Handy–Bessis bounds for the potential x⁶ + 0.25x on x > 0

A particle is held in x > 0 by a hard wall, where ψ = 0. It has H = p² + V, with V = x⁶ + 0.25x and ħ = 2m = 1. Bound the lowest level, E₀.

Bounds, including derived ones, are rounded outwards (lower ones down, upper ones up). Widths come from the printed numbers.

The lowest state has no node, so μₜ = ∫xᵗψ dx are the moments of a positive measure. For a test function h, (H − E)h = R with
  R = −h″ + (x⁶ + 0.25x − E)h.
At E = E₀, ∫Rψ dx = −σh(0), where σ = |ψ′| at x = 0. Taking h = xᵗ gives
  μₜ₊₆ + 0.25μₜ₊₁ − Eμₜ − t(t − 1)μₜ₋₂ + σδₜ₀ = 0
With μ₀ = 1, in terms of E, μ₁, μ₂, μ₃, μ₄ and μ₆,
  σ = E − 0.25μ₁ − μ₆
  μ₇ = Eμ₁ − 0.25μ₂
  μ₈ = 2 + Eμ₂ − 0.25μ₃
  μ₉ = 6μ₁ + Eμ₃ − 0.25μ₄

Their Hankel matrix must be positive, also when weighted by x. For instance,
  μ₅μ₇ − μ₆² = Eμ₁μ₅ − 0.25μ₂μ₅ − μ₆² ≥ 0
  μ₆μ₈ − μ₇² = (32μ₆ − 16E²μ₁² + 8Eμ₁μ₂ − μ₂² + 16Eμ₂μ₆ − 4μ₃μ₆)/16 ≥ 0
Where that fails, some h has R > 0 and is not negative at a wall, which the integral above forbids at E₀. At E = 3.8,
  h = x⁴ − 2.5x³ − 0.5x² + 3.4x + 0.03
  h″ = 12x² − 15x − 1
  R = x¹⁰ − 2.5x⁹ − 0.5x⁸ + 3.4x⁷ + 0.03x⁶ + 0.25x⁵ − 4.425x⁴ + 9.375x³ − 9.25x² + 2.0875x + 0.886
R is positive for x > 0, with minimum 0.11 at x ≈ 0.819. As h > 0 too, the local energy E + R/h exceeds E, and E₀ > 3.8 (Barta).
At E = 4.74,
  h = x⁶ − 4x⁵ + 2x⁴ + 6.5x³ − 1.03x² − 7.83x + 0.005
  h″ = 30x⁴ − 80x³ + 24x² + 39x − 2.06
  R = x¹² − 4x¹¹ + 2x¹⁰ + 6.5x⁹ − 1.03x⁸ − 7.58x⁷ − 5.735x⁶ + 19.46x⁵ − 37.855x⁴ + 48.9325x³ − 21.0753x² − 1.88455x + 2.0363
R is positive for x > 0, with minimum 0.027 at x ≈ 0.540. Here h(0) = 0.005, and h changes sign at x ≈ 6.39×10⁻⁴ and 1.86. Kept only where h < 0, so that hR < 0, the test function is a trial state of energy below E, so E₀ < 4.74.
The table has the best bounds found as more moments are used, each with an exactly checked h. Diagonalization guides the search for E. The interval's width is relative to the first excitation energy, E₁ − E₀ ≈ 10.6.

moments up to | matrix size | E₀ | width | seconds
x⁶ | 4 | ≥ −0.1 | — | 0.02
x⁸ | 5 | ≥ −0.1 | — | 0.03
x¹⁰ | 6 | ≥ 4.0 | — | 0.03
x¹² | 7 | [4.0, 4.68] | 0.064 | 0.04
x¹⁴ | 8 | [4.486, 4.67] | 0.017 | 0.04
x¹⁶ | 9 | [4.513, 4.552] | 0.0037 | 0.05
x²⁰ | 11 | [4.5351, 4.5372] | 2.0×10⁻⁴ | 0.08
x²⁴ | 13 | [4.535922, 4.53603] | 1.0×10⁻⁵ | 0.1
x²⁸ | 15 | [4.5359483, 4.5359532] | 4.6×10⁻⁷ | 0.2
x³² | 17 | [4.5359490, 4.5359493] | 2.8×10⁻⁸ | 0.3

With moments up to x¹²: without the matrix weighted by x, only E₀ ≥ 0.9 is found. Any positive factor may multiply both the measure and the test function, which changes the recursion. With moments up to x¹², and factors scaled to the diagonalized state's size:

factor | E₀ | width
exp(−0.8x) | [4.25, 5.03] | 0.074
exp(−2x) | [4.28, 5.7] | 0.13
exp(−5x) | [3.8, 5.7] | 0.18
exp(−0.4x²) | [4.39, 4.89] | 0.047
exp(−x²) | [4.34, 4.70] | 0.034
exp(−3x²) | [−0.6, 6.5] | 0.67

With the factor exp(−x²),
  R = −h″ + 4xh′ + (x⁶ − 4x² + 0.25x + 2 − E)h
  μₜ₊₆ − 4μₜ₊₂ + 0.25μₜ₊₁ + [2(2t + 1) − E]μₜ − t(t − 1)μₜ₋₂ + σδₜ₀ = 0
At E = 4.3,
  h = x⁶ − 4.3x⁵ + 5x⁴ − 1.4x³ − 0.1x² + 3.4x + 0.005
  h′ = 6x⁵ − 21.5x⁴ + 20x³ − 4.2x² − 0.2x + 3.4
  h″ = 30x⁴ − 86x³ + 60x² − 8.4x − 0.2
  R = x¹² − 4.3x¹¹ + 5x¹⁰ − 1.4x⁹ − 4.1x⁸ + 20.85x⁷ + 0.63x⁶ − 69.26x⁵ + 38.55x⁴ + 58.795x³ − 59.74x² + 14.18125x + 0.1885
R is positive for x > 0, with minimum 0.029 at x ≈ 1.18. Also h > 0, so E₀ > 4.3.
At E = 4.8,
  h = x⁶ + 30x⁵ − 30x⁴ − 4x³ − 12x² − 100x + 0.2
  h′ = 6x⁵ + 150x⁴ − 120x³ − 12x² − 24x − 100
  h″ = 30x⁴ + 600x³ − 360x² − 24x − 24
  R = x¹² + 30x¹¹ − 30x¹⁰ − 4x⁹ − 16x⁸ − 219.75x⁷ + 148.9x⁶ + 524.5x⁵ − 379x⁴ − 239.8x³ + 271.8x² − 95.95x + 23.44
R is positive for x > 0, with minimum 2.4 at x ≈ 0.715. Here h(0) = 0.2, and h changes sign at x ≈ 0.00200 and 1.74, so E₀ < 4.8.

moments up to | E₀ with this factor | width | seconds
x⁶ | ≥ −0.9 | — | 0.02
x⁸ | ≥ 1.9 | — | 0.09
x¹⁰ | [3.6, 5.00] | 0.13 | 0.03
x¹² | [4.34, 4.70] | 0.034 | 0.04
x¹⁴ | [4.515, 4.60] | 0.0080 | 0.05
x¹⁶ | [4.521, 4.5387] | 0.0017 | 0.06
x²⁰ | [4.53565, 4.53629] | 6.0×10⁻⁵ | 0.09
x²⁴ | [4.5359444, 4.535973] | 2.7×10⁻⁶ | 0.1
x²⁸ | [4.5359487, 4.5359499] | 1.1×10⁻⁷ | 0.2

Together, these bounds put E₀ in [4.5359490, 4.5359493].

Let E* be the lowest level for V = x⁶ + 0.125x. With test functions exp(−x²) h,
  R = −h″ + 4xh′ + (x⁶ − 4x² + 0.125x + 2 − E)h
  μₜ₊₆ − 4μₜ₊₂ + 0.125μₜ₊₁ + [2(2t + 1) − E]μₜ − t(t − 1)μₜ₋₂ + σδₜ₀ = 0
  σ = −2 + E − 0.125μ₁ + 4μ₂ − μ₆
  μ₇ = −6μ₁ + Eμ₁ − 0.125μ₂ + 4μ₃
  μ₈ = 2 − 10μ₂ + Eμ₂ − 0.125μ₃ + 4μ₄
At E = 4.2,
  h = x⁶ − 4.3x⁵ + 4.6x⁴ − 0.6x³ − 0.2x² + 4.4x + 0.01
  h′ = 6x⁵ − 21.5x⁴ + 18.4x³ − 1.8x² − 0.4x + 4.4
  h″ = 30x⁴ − 86x³ + 55.2x² − 3.6x − 0.4
  R = x¹² − 4.3x¹¹ + 4.6x¹⁰ − 0.6x⁹ − 4.2x⁸ + 21.725x⁷ + 2.8725x⁶ − 73.565x⁵ + 34.205x⁴ + 62.495x³ − 55.85x² + 11.52125x + 0.378
R is positive for x > 0, with minimum 0.018 at x ≈ 0.527. Also h > 0, so E* > 4.2.
At E = 5,
  h = x⁴ − 1.3x³ − 0.1x² − 1.9x + 0.01
  h′ = 4x³ − 3.9x² − 0.2x − 1.9
  h″ = 12x² − 7.8x − 0.2
  R = x¹⁰ − 1.3x⁹ − 0.1x⁸ − 1.9x⁷ − 3.99x⁶ + 5.325x⁵ + 13.2375x⁴ − 4.1125x³ − 12.7775x² + 5.90125x + 0.17
R is positive for x > 0, with minimum 0.040 at x ≈ 0.676. Here h(0) = 0.01, and h changes sign at x ≈ 0.00526 and 1.89, so E* < 5.
Moments up to x²⁸ put E* in [4.4374073, 4.4374084], and E* − E₀ in [−0.0985420, −0.0985406].